A renormalized lower bound for a spin-½ chain with XYY and Z terms

Each site n ∈ ℤ has a spin ½, with Pauli matrices Xₙ, Yₙ, Zₙ, and

H = Σₙ [−XₙYₙ₊₁Yₙ₊₂ + 0.25 Zₙ].

Bound the ground-state energy per site, e, by consistent marginals that a matrix-product tensor compresses.

Bounds are rounded outwards (lower ones down, upper ones up). Gaps come from the printed numbers.

Take the matrix-product state with A(↑) = [[5, −7], [7, 6]] and A(↓) = [[12, 2], [−2, −3]]. On the entries 11, 12, 22 of a symmetric M, its transfer map M → ΣAMAᵀ is [[169, −22, 53], [11, −59, −48], [53, 96, 45]], with leading eigenvalue 188.28. Contracting with the left and right fixed points [[0.739, 0.018], [0.018, 0.261]] and [[0.739, −0.018], [−0.018, 0.261]] (shown rounded) gives ⟨XₙYₙ₊₁Yₙ₊₂⟩ = 0.4331 and ⟨Zₙ⟩ = −0.3749, so e ≤ −0.526. Bond dimension χ = 48 gives e ≤ −0.583. The best product state found has −0.412, which puts the correlation energy at about 0.171. Gaps to −0.583, in brackets below, are fractions of that.

Minimizing the energy over density matrices of a window whose left and right marginals agree gives e ≥ −1.031 on 3 sites (262%), −0.733 on 4 (88%), −0.630 on 5 (27%), −0.630 on 6 (27%) and −0.595 on 7 (7.0%), the last in 3 s.

Beyond six sites, keep only ω = (1⊗W⊗1)ρ(1⊗W⊗1)ᵀ, of side 4χ², where W sends the inner spins to the product of their matrices: ↑↑ → [[−24, −77], [77, −13]], ↑↓ → [[74, 31], [72, −4]], ↓↑ → [[74, −72], [−31, −4]], ↓↓ → [[140, 18], [−18, 5]], and so on. If R and L multiply in one more spin's matrix on the right and on the left, the next length's ω′ ⪰ 0 has tr_right ω′ = (1⊗R)ω(1⊗R)ᵀ and tr_left ω′ = (L⊗1)ω(L⊗1)ᵀ. The true state meets all these conditions whatever the tensor, so each entry below is a lower bound on e. A column ends when it stalls, closes the gap or grows costly.

sites | side of ρ | the tensor above | a χ = 3 tensor with energy −0.577 | a χ = 4 tensor with energy −0.577
8 | 256 | −0.621 (22%), 0.3 s | −0.604 (12%), 0.7 s | −0.597 (8.2%), 3 s
12 | 4096 | −0.621 (22%), 0.4 s | −0.604 (12%), 2 s | −0.597 (8.2%), 9 s
16 | 65536 | not run | not run | −0.597 (8.2%), 19 s

With χ = 2, 3 or 4, compression by these tensors does no better than seven full sites. A random χ = 2 tensor gives −0.616 (19%) on 12 sites, which beats the tensor above there. Altogether −0.595 ≤ e ≤ −0.583. The lower bound comes from the uncompressed window of seven sites, and the upper from the state with χ = 48, by separate certificates that are not printed.

uncertified mean | optimum on 16 sites, χ = 4 | a trial state of large χ
XₙYₙ₊₁Yₙ₊₂ | 0.5032 | 0.4521
Zₙ | −0.3725 | −0.5254